Anharmonic zero-point energy of HAsF

In dimensionless normal coordinates q ∈ ℝ³, without rotational and Coriolis terms, model HAsF by H = Σωᵢ(pᵢ² + qᵢ²)/2 + V₃ + V₄ + 0.5Σqᵢ⁶, with pᵢ = −i∂ᵢ. In cm⁻¹, ω₁ = 2112 (As–H stretch), ω₂ = 820 (bend) and ω₃ = 660 (As–F stretch), and

V₃ = −215q₁³ + 131q₁q₂² − 58q₁q₂q₃ − 24q₂³ − 18q₂²q₃ − 34q₃³,
V₄ = 29q₁⁴ − 74q₁²q₂² + 26q₁²q₂q₃ − 1.9q₁²q₃² + 6q₂⁴ + 2.5(q₂²q₃² + q₃⁴).

These are the leading terms, rounded, of a fit to B3LYP/def2-TZVPP gradients, and the sextic wall is added by hand. Bound the lowest eigenvalue E. All claims are about this model, not about experiment.

Bounds, including any figure marked "at least", are rounded outwards (lower ones down, upper ones up), and the threshold for t is rounded up. Widths and percentages come from the printed numbers.

The wall is needed. Without it, the potential along q = t(1, 1, 0) is 1466t² − 108t³ − 39t⁴, negative beyond t = 4.91, so a wave packet moved out there has arbitrarily low energy.

The harmonic ground state has energy 1796, plus ¾(29 + 6 + 2.5) + ¼(−74 − 1.9 + 2.5) = 9.775 from V₄ and 2.8125 from the wall. So E ≤ 1808.5875. At second order, V₃'s mean slopes lower this by 257²/4224 + 36²/1640 + 60²/1320 = 19.15, and its three-quantum states by 7.38 (5.47 from q₁³). The result, 1782.06, is no bound.

For polynomials Wᵢ(q), ‖(∂ᵢ + Wᵢ)ψ‖² ≥ 0 says that pᵢ² ≥ ∂ᵢWᵢ − Wᵢ². So E ≥ L if the potential plus Σωᵢ(∂ᵢWᵢ − Wᵢ²)/2 − L is a sum of squares. A semidefinite program finds W and a Gram matrix of size 20, which are then made exact and checked. The slack is the distance from L to the best upper bound, 1783.34, relative to the 25.2 by which the harmonic state lies above that.

terms in Wᵢ | coefficients | L | slack | time
linear | 12 | 1199.7 | 2320% | 100 ms
linear, and qᵢ², qᵢ³ | 18 | 1646.5 | 543% | 80 ms
any quadratic (without qᵢ³) | 30 | 1372.0 | 1630% | 100 ms
cubic in qᵢ and one other mode | 48 | 1765.6 | 70% | 100 ms
any cubic | 60 | 1780.1 | 13% | 200 ms

Ritz's method gives E ≤ 1789.98 with up to 2 quanta (10 states), 1783.41 with up to 4 quanta (35 states), 1783.35 with up to 6 quanta (84 states) and 1783.34 with up to 14 quanta (680 states).

The last certificate's largest terms are

W₁ ≈ 0.996q₁ − 0.099q₁² − 0.085 + 0.029q₂² − 0.018q₁q₂²
W₂ ≈ 0.992q₂ + 0.082q₁q₂ − 0.042q₁²q₂ − 0.031 − 0.028q₂²
W₃ ≈ 1.002q₃ − 0.059 − 0.05q₃² − 0.021q₁q₂ + 0.011q₁²q₂

To first order, −215q₁³ calls for 3·(−215)/6336 = −0.10 as the coefficient of q₁² in W₁; the optimum has −0.099. The dual program is a relaxation: it minimizes the energy over moments of q that obey just these inequalities. The next table gives the fall in L when one Wᵢ alone is kept linear, and uncertified moments for linear W / cubic W / the best Ritz state.

mode | loss | ⟨q⟩ | ⟨q²⟩ | ⟨q⁴⟩
1 (2112) | 280 | 0.056 / 0.122 / 0.119 | 0.778 / 0.534 / 0.528 | 21.39 / 0.75 / 0.86
2 (820) | 16 | 0.076 / 0.044 / 0.044 | 0.899 / 0.510 / 0.508 | 21.69 / 0.80 / 0.77
3 (660) | 24 | 0.004 / 0.089 / 0.087 | 0.638 / 0.509 / 0.506 | 4.23 / 0.78 / 0.77

Of the first row's slack, the second row (one-mode terms) removes 77%, and the fourth (those and pairs of modes) 97%. For this model of HAsF, 1780.1 ≤ E ≤ 1783.34, a width of 0.18% of E. The harmonic value 1796 is too high by at least 12, and the second-order one is not excluded. With the wall raised from 0.5, the same methods give [1784.5, 1789.5] (width 5.0) at 1.5 and [1797, 1809] (width 12) at 5.

Gaps and ratios use the printed bounds unless stated. Intermediate decimals and uncertified values are each rounded from full precision, but the second-order result uses the printed terms. The final lower bound is the row 'any cubic', and needs its whole certificate, not just the terms printed.